Relaxation rate of a kinetically constrained three-state chain

In equilibrium the sites of an infinite chain independently hold 0, 1 or 2, with probabilities 1/2, 1/4 and 1/4. Site i is redrawn at rate 1 in the surroundings 0·0, 1·0, 1·1, 2·1 and at rate 2 in the surroundings 0·1 (the dot is site i), and is frozen otherwise. Bound the generator's gap Δ.

All bounds are rounded outwards (lower ones down, upper ones up). The percentage width comes from the printed bounds, as does the percentage after “at least”, which is rounded down.

Minus the generator is H = Σhᵢ, where hᵢ = g(1 − average over site i), and the rate g depends on the context, which is written with a dot for that site. A site with 1 on its right is always mobile, so that string can spread to free any site, and only constants are invariant.

On 2 free sites (in parentheses) between fixed ones, the slowest blocks of H are
2(00,01,02,10,11,12,21)0: [[2,−1,−1,0,0,0,0], [−2,5,−1,0,−1,0,−1], [−2,−1,3,0,0,0,0], [0,0,0,2,−1,−1,0], [0,−2,0,−2,6,−1,−1], [0,0,0,−2,−1,3,0], [0,−2,0,0,−1,0,3]]/4, characteristic polynomial x(x − 1)²(16x² − 32x + 13)(4x² − 8x + 1), eigenvalues 0, (2 − √3)/2, (4 − √3)/4, 1 (×2), (4 + √3)/4, …
2(00,01,02,10,11,12,20,21,22)1: [[4,−2,−2,0,0,0,0,0,0], [−4,8,−2,0,−1,0,0,−1,0], [−4,−2,6,0,0,0,0,0,0], [0,0,0,2,−1,−1,0,0,0], [0,−2,0,−2,6,−1,0,−1,0], [0,0,0,−2,−1,3,0,0,0], [0,0,0,0,0,0,2,−1,−1], [0,−2,0,0,−1,0,−2,6,−1], [0,0,0,0,0,0,−2,−1,3]]/4, characteristic polynomial x(x − 1)²(x − 2)(4x² − 8x + 1)(8x³ − 32x² + 31x − 4), eigenvalues 0, (2 − √3)/2, 0.152, 1 (×2), 1.28, …

Upper bounds. A test function Σₓe^(ikx)uₓ gives Δ ≤ f/S, its Dirichlet form over its variance, per site. Below, [w] is 1 where the string w occurs and 0 elsewhere. For u = [220] at k = π/2, f sums probability × rate × |change|² over one direction of each move that contributes: 22(1→0)1 1/256 × 1/2 × 1; 22(2→0)1 1/256 × 1/2 × 1. S is the Fourier sum of the covariances at all distances. The best few distinct bounds from each length of string, with k the best multiple of π/2 or π/3 for each u:
u | mean | covariance at distance 0, 1, … | k | S | f | Δ ≤
[0] | 1/2 | 1/4 | 0 | 1/4 | 3/16 | 3/4
[12] | 1/16 | 15/256, −1/256 | π | 17/256 | 9/256 | 9/17
[22] | 1/16 | 15/256, 3/256 | 0 | 21/256 | 3/256 | 1/7
[022] | 1/32 | 31/1024, −1/1024, −1/1024 | π/2 | 33/1024 | 3/512 | 2/11
[220] | 1/32 | 31/1024, −1/1024, −1/1024 | π/2 | 33/1024 | 1/256 | 4/33
Optimizing u on 1, 2, 3, 4, 5 sites (2, 6, 18, 54, 162 parameters, 0.2 s) gives Δ ≤ 3/4, 0.124, 0.0367, 0.0245, 0.0204 at k = 0.

Lower bounds. Let εₘ be the least nonzero level of m consecutive terms with the worst fixed boundary. Terms more than 1 apart commute, so their products are ≥ 0, and ‖h‖ ≤ 2. Squaring the block and adding its translates, as Knabe did, then gives Δ ≥ (mεₘ − 2)/(m − 1), which no length below makes positive. More flexibly, a semidefinite program makes Σᵢⱼhᵢhⱼ/(m − |i − j|) − γΣhᵢ/m + Y⊗1 − 1⊗Y ≥ 0 on the block, where Y acts on the excited states of m − 1 terms, within each class of strings that they connect. Over all translates Y cancels and only distant products are missing, so H² ≥ γH and Δ ≥ γ.
m | largest matrix | εₘ ≥ | that boundary | unknowns in Y | γ | seconds
2 | 9 | 0.1339 | 2…0 | 15 | fails (≈ −0.41) | 0.03
3 | 27 | 0.0438 | 2…1 | 200 | fails (≈ −0.025) | 0.1
4 | 81 | 0.0292 | 2…1 | 2012 | 0.000125 | 4
5 | 243 | 0.0229 | 2…1 | – | not run | 0.2

What mattered at m = 4. Each version of that inequality is limited by a worst block state (uncertified), whose products at distance 0, 1, … add up to about the best γ, in units of its energy. With Y = 0 it has 16, 42, 33, 9% of its energy on successive terms, whereas Y forces equal shares.
version | % of its energy in the leading contexts | products by distance | γ
Y = 0 | 2·1: 75, 0·1: 7, 1·1: 7, 0·0: 7, the rest: 4 | 1.071, −1.496, 0.201, 0.004 | none
no products beyond distance 1 | 2·1: 69, 1·0: 13, 1·1: 10, 0·0: 5, the rest: 3 | 1.025, −1.267 | none
full | 2·1: 76, 1·0: 9, 0·0: 7, 1·1: 6, the rest: 2 | 1.0223, −1.1853, 0.1577, 0.0055 | 0.000125

So 0.000125 ≤ Δ ≤ 0.0204, a width of 99% of the upper bound. The level ε₅ exceeds Δ by at least 12%.